At which order in the interaction does each density-matrix bound fail? H₂CCPH, (8e, 7o)

The model geometry is Cs, with these bond lengths in Å: C1–C2 1.31; C2–P 1.64; C1–H1, C1–H2 1.09; P–H3 1.39. Angles: C1–C2–P 180°, H1–C1–C2 121°, H3–P–C2 99°. Dihedral: H1–C1–P–H3 −92°. H is the Coulomb Hamiltonian of 8 electrons in the 7 active orbitals of a ¹A′ CASSCF/def2-SVP solution, with 11 inner orbitals (9 a′, 2 a″) kept full. The orbitals listed are the canonical Hartree–Fock orbitals of this H. This finite model is defined by its integrals in double precision, and its lower bounds say nothing about the continuum.

Orbitals (Cs labels; main atomic weights):
1 (a′): σ(C2–P); C2 2p 29%, P 3p 25%, C2 2s 25%
2 (a′): π(C1–C2, C2–P); P 3p 37%, C2 2p 25%, P 3s 21%
3 (a′): mixed; C1 2p 38%, C2 2p 26%, P 3p 18%
4 (a″): π(C2–P); P 3p 56%, C2 2p 42%
5 (a″): π*(C2–P); C2 2p 53%, P 3p 43%
6 (a′): π*(C1–C2); C1 2p 48%, C2 2p 48%
7 (a′): σ*(C2–P); P 3p 48%, C2 2s 24%

The determinant Φ with occupations |2222000⟩ lies at −417.9740 hartree. E is H's lowest singlet eigenvalue, in millihartree (mEh) from there, and −E will be called the correlation energy. Now let F be Φ's Fock operator and H(λ) = F + λ(H − F), with integrals again in double precision. E(λ) is its lowest singlet eigenvalue minus ⟨Φ|H(λ)|Φ⟩. How do the lower bounds on E(λ)/λ² depend on λ?

Energy bounds are rounded outwards (lower ones down, upper ones up). The gaps and percentages that follow come from the printed numbers.

⟨H⟩ is linear in the one- and two-electron density matrices (the moments), so its minimum under conditions that every state obeys is a lower bound, here certified in interval arithmetic. The minimizing moments are called the optimum. With annihilators a, occupations n = a†a and their total N, ⟨B†B⟩ ≥ 0 for any linear combination B of monomials aa (D), a†a† (Q) or a†a (G). For aaa (T1) or a†aa (T2), the three-electron terms cancel in ⟨B†B + BB†⟩ ≥ 0. The moments are spin-invariant, and obey the sum rules ⟨X(N − 8)⟩ = ⟨XS_z⟩ = 0 for X = 1 or a†a.

The orbital energies are −779, −467, −385, −367, 159, 220, 515 mEh. As λ → 0, E/λ² tends to the MP2 energy. In it, moving electrons i,j → a,b gives −c(x² + y² − xy)/Δ, with the repulsion integrals x = (i,a|j,b) and y = (i,b|j,a), the rise Δ in orbital energies, and c = 1, 2 or 4 orderings of the indices. The largest terms are:
4,4 → 5,5: (4,5|4,5) = 119, so −119²/1052 = −13.5
1,4 → 5,7: (1,5|4,7) = −20 and (1,7|4,5) = −82, so −4×(20² + 82² − 20×82)/1820 = −12.1
3,3 → 6,6: (3,6|3,6) = 94, so −94²/1210 = −7.3
2,3 → 6,6: (2,6|3,6) = 57, so −2×57²/1292 = −5.0
2,4 → 5,6: (2,5|4,6) = −7 and (2,6|4,5) = −38, so −4×(7² + 38² − 7×38)/1213 = −4.0
1,1 → 7,7: (1,7|1,7) = 102, so −102²/2588 = −4.0
2,4 → 5,7: (2,5|4,7) = 5 and (2,7|4,5) = −32, so −4×(5² + 32² + 5×32)/1508 = −3.2
From unrounded integrals, all terms add up to −63.92 (uncertified).

Bounds on E/λ², from above by the numerically exact full-CI state Ψ, with each gap as a share of that correlation energy. Pauli caps each spin orbital at one electron, and – was not solved.
λ | weight of Φ | upper | D+Pauli | DQ | DG | DQG | DQG+T1 | DQG+T1+T2
1/32 | 0.99996 | −64.369 | −38277 (59365%) | −248.8 (287%) | −73.97 (15%) | −68.39 (6.2%) | −65.451 (1.7%) | –
1/16 | 0.99982 | −64.831 | −19556 (30065%) | −250.6 (287%) | −74.55 (15%) | −68.90 (6.3%) | −65.916 (1.7%) | –
1/8 | 0.9992 | −65.7911 | −10228 (15446%) | −254.6 (287%) | −75.78 (15%) | −69.98 (6.4%) | −66.889 (1.7%) | −65.7922 (0.0017%)
1/4 | 0.9967 | −67.8717 | −5638 (8207%) | −263.3 (288%) | −78.49 (16%) | −72.36 (6.6%) | −69.028 (1.7%) | −67.8778 (0.0090%)
1/2 | 0.9847 | −72.8284 | −3414 (4588%) | −285 (291%) | −85.25 (17%) | −78.19 (7.4%) | −74.269 (2.0%) | −72.8688 (0.055%)
1 | 0.905 | −88.027 | −2231 (2434%) | −359 (308%) | −106.98 (22%) | −96.70 (9.9%) | −91.09 (3.5%) | −88.354 (0.37%)
2 | 0.109 | −180.39 | −1481 (721%) | −616 (241%) | −225.9 (25%) | −198.31 (9.9%) | −190.95 (5.9%) | −183.00 (1.4%)
−1/2 | 0.9907 | −57.9902 | −4962 (8457%) | −224.8 (288%) | −66.59 (15%) | −61.76 (6.5%) | −59.380 (2.4%) | −58.0101 (0.034%)
−1 | 0.967 | −53.8676 | −2863 (5215%) | −216.9 (303%) | −62.86 (17%) | −58.31 (8.2%) | −56.09 (4.1%) | −53.9935 (0.23%)
seconds at λ = 1 | – | – | 0.05 | 0.06 | 0.1 | 0.1 | 0.3 | 1.5

If a gap in E goes as λᵖ, then doubling λ multiplies the gap in E/λ² by 2ᵖ⁻².
conditions | λ | p
D+Pauli | 1/32 to 1/16 | 2 + log₂(19491.169/38212.631) = 1.0
DQ | 1/32 to 1/16 | 2 + log₂(185.769/184.431) = 2.0
DG | 1/32 to 1/16 | 2 + log₂(9.719/9.601) = 2.0
DQG | 1/32 to 1/16 | 2 + log₂(4.069/4.021) = 2.0
DQG+T1 | 1/32 to 1/16 | 2 + log₂(1.085/1.082) = 2.0
DQG+T1+T2 | 1/4 to 1/2 | 2 + log₂(0.0404/0.0061) = 4.7
To judge by these couplings: D+Pauli fails already at first order; DQ, DG, DQG and DQG+T1 get the second-order (MP2) term wrong; DQG+T1+T2 has an error that falls much faster than λ².

An eigenvalue is the least value of a condition's mean square over B with coefficients of norm 1. These are uncertified, like the moments below (– if above −10⁻⁵).
λ | 1/8 | 1/4 | 1/2 | 1 | 2 | −1/2 | −1
G at the DQ optimum | −0.017 | −0.071 | −0.29 | −1.0 | −1.9 | −0.17 | −0.46
T1 at the DQG optimum | −0.00005 | −0.00023 | −0.0012 | −0.0090 | −0.095 | −0.00050 | −0.0024
T2 at the DQG optimum | −0.00009 | −0.00039 | −0.0020 | −0.014 | −0.15 | −0.00086 | −0.0036

At λ = 1/4, the DQ optimum violates G, for example on orbitals 5 [π*(C2–P)] and 7 [σ*(C2–P)]. Take B₁ = a†₇↑a₅↓ and B₂ = a†₅↑a₇↓.
rounded mean of | Ψ | DQ
B₁†B₁ = n₅↓(1−n₇↑) = n₅↓ − n₅↓n₇↑ | 0.0013 | −0.0001
B₂†B₂ = (1−n₅↑)n₇↓ = n₇↓ − n₅↑n₇↓ | 0.0004 | −0.0004
B₁†B₂ = a†₅↓a₇↑a†₅↑a₇↓ = −a†₅↑a†₅↓a₇↓a₇↑ | −0.0002 | −0.0026
The last column's −0.0004 for B₂ is already impossible, and the cross term makes it worse. For B = B₁ + B₂, ⟨B†B⟩ = −0.0001 − 0.0004 − 2×0.0026 = −0.0057, against 0.0013 in Ψ.

At λ = 1/4, the DQG optimum violates T1, for example on orbitals 2 [π(C1–C2, C2–P)], 3 [mixed] and 6 [π*(C1–C2)]. Take B₁ = a₆↑a₂↓a₂↑ and B₂ = a₆↑a₃↓a₂↑ (braces are anticommutators).
rounded mean of | Ψ | DQG
{B₁†, B₁} = n₂↑n₂↓n₆↑ + (1−n₂↑)(1−n₂↓)(1−n₆↑) = 1 − n₂↑ − n₂↓ − n₆↑ + n₂↑n₂↓ + n₂↑n₆↑ + n₂↓n₆↑ | 0.00061 | 0.00054
{B₂†, B₂} = n₂↑n₃↓n₆↑ + (1−n₂↑)(1−n₃↓)(1−n₆↑) | 0.00023 | 0.00012
{B₁†, B₂} = [n₂↑n₆↑ − (1−n₂↑)(1−n₆↑)]a†₂↓a₃↓ = −(1 − n₂↑ − n₆↑)a†₂↓a₃↓ | −0.00031 | −0.00033
In the last column the cross term's size exceeds the Cauchy–Schwarz limit √(0.00054×0.00012) = 0.00025. For B = B₁ + 2B₂, ⟨B†B + BB†⟩ = 0.00054 + 4×0.00012 − 4×0.00033 = −0.00030, against 0.00029 in Ψ.

At λ = 1/4, the DQG optimum violates T2, for example on orbitals 2 [π(C1–C2, C2–P)], 4 [π(C2–P)], 5 [π*(C2–P)] and 6 [π*(C1–C2)]. Take B₁ = a†₂↓a₆↑a₄↓ and B₂ = a†₆↓a₆↑a₅↓.
rounded mean of | Ψ | DQG
{B₁†, B₁} = (1−n₂↓)n₄↓n₆↑ + n₂↓(1−n₄↓)(1−n₆↑) = n₂↓ − n₂↓n₄↓ − n₂↓n₆↑ + n₄↓n₆↑ | 0.00158 | 0.00160
{B₂†, B₂} = n₅↓n₆↑(1−n₆↓) + (1−n₅↓)(1−n₆↑)n₆↓ | 0.00023 | 0.00008
{B₁†, B₂} = [n₆↑ + (1−n₆↑)]a†₄↓a†₆↓a₅↓a₂↓ = a†₄↓a†₆↓a₅↓a₂↓ | 0.00049 | 0.00057
In the last column the cross term's size exceeds the Cauchy–Schwarz limit √(0.00160×0.00008) = 0.00036. For B = B₁ − 2B₂, ⟨B†B + BB†⟩ = 0.00160 + 4×0.00008 − 4×0.00057 = −0.00036, against 0.00054 in Ψ.

At λ = 2, the DQ optimum violates G, for example on orbitals 4 [π(C2–P)] and 5 [π*(C2–P)]. For B = a†₅↑a₄↑, B†B = n₄↑(1−n₅↑) = n₄↑ − n₄↑n₅↑ has the mean 0.363 in Ψ, but −0.497 in that optimum.

At λ = −1, the DG optimum violates Q, for example on orbitals 4 [π(C2–P)] and 5 [π*(C2–P)]. Take B₁ = a†₅↑a†₅↓ and B₂ = a†₄↑a†₄↓.
rounded mean of | Ψ | DG
B₁†B₁ = (1−n₅↑)(1−n₅↓) = 1 − n₅↑ − n₅↓ + n₅↑n₅↓ | 0.9786 | 0.9762
B₂†B₂ = (1−n₄↑)(1−n₄↓) = 1 − n₄↑ − n₄↓ + n₄↑n₄↓ | 0.0078 | 0.0075
B₁†B₂ = a₅↓a₅↑a†₄↑a†₄↓ = a†₄↑a†₄↓a₅↓a₅↑ | 0.0858 | 0.0921
In the last column the cross term's size exceeds the Cauchy–Schwarz limit √(0.9762×0.0075) = 0.0856. For B = B₁ − 9B₂, ⟨B†B⟩ = 0.9762 + 81×0.0075 − 18×0.0921 = −0.0741, against 0.0660 in Ψ.

The DQ gap is 14 times the DG gap with repulsion (λ = 1), and 18 times it with attraction (λ = −1).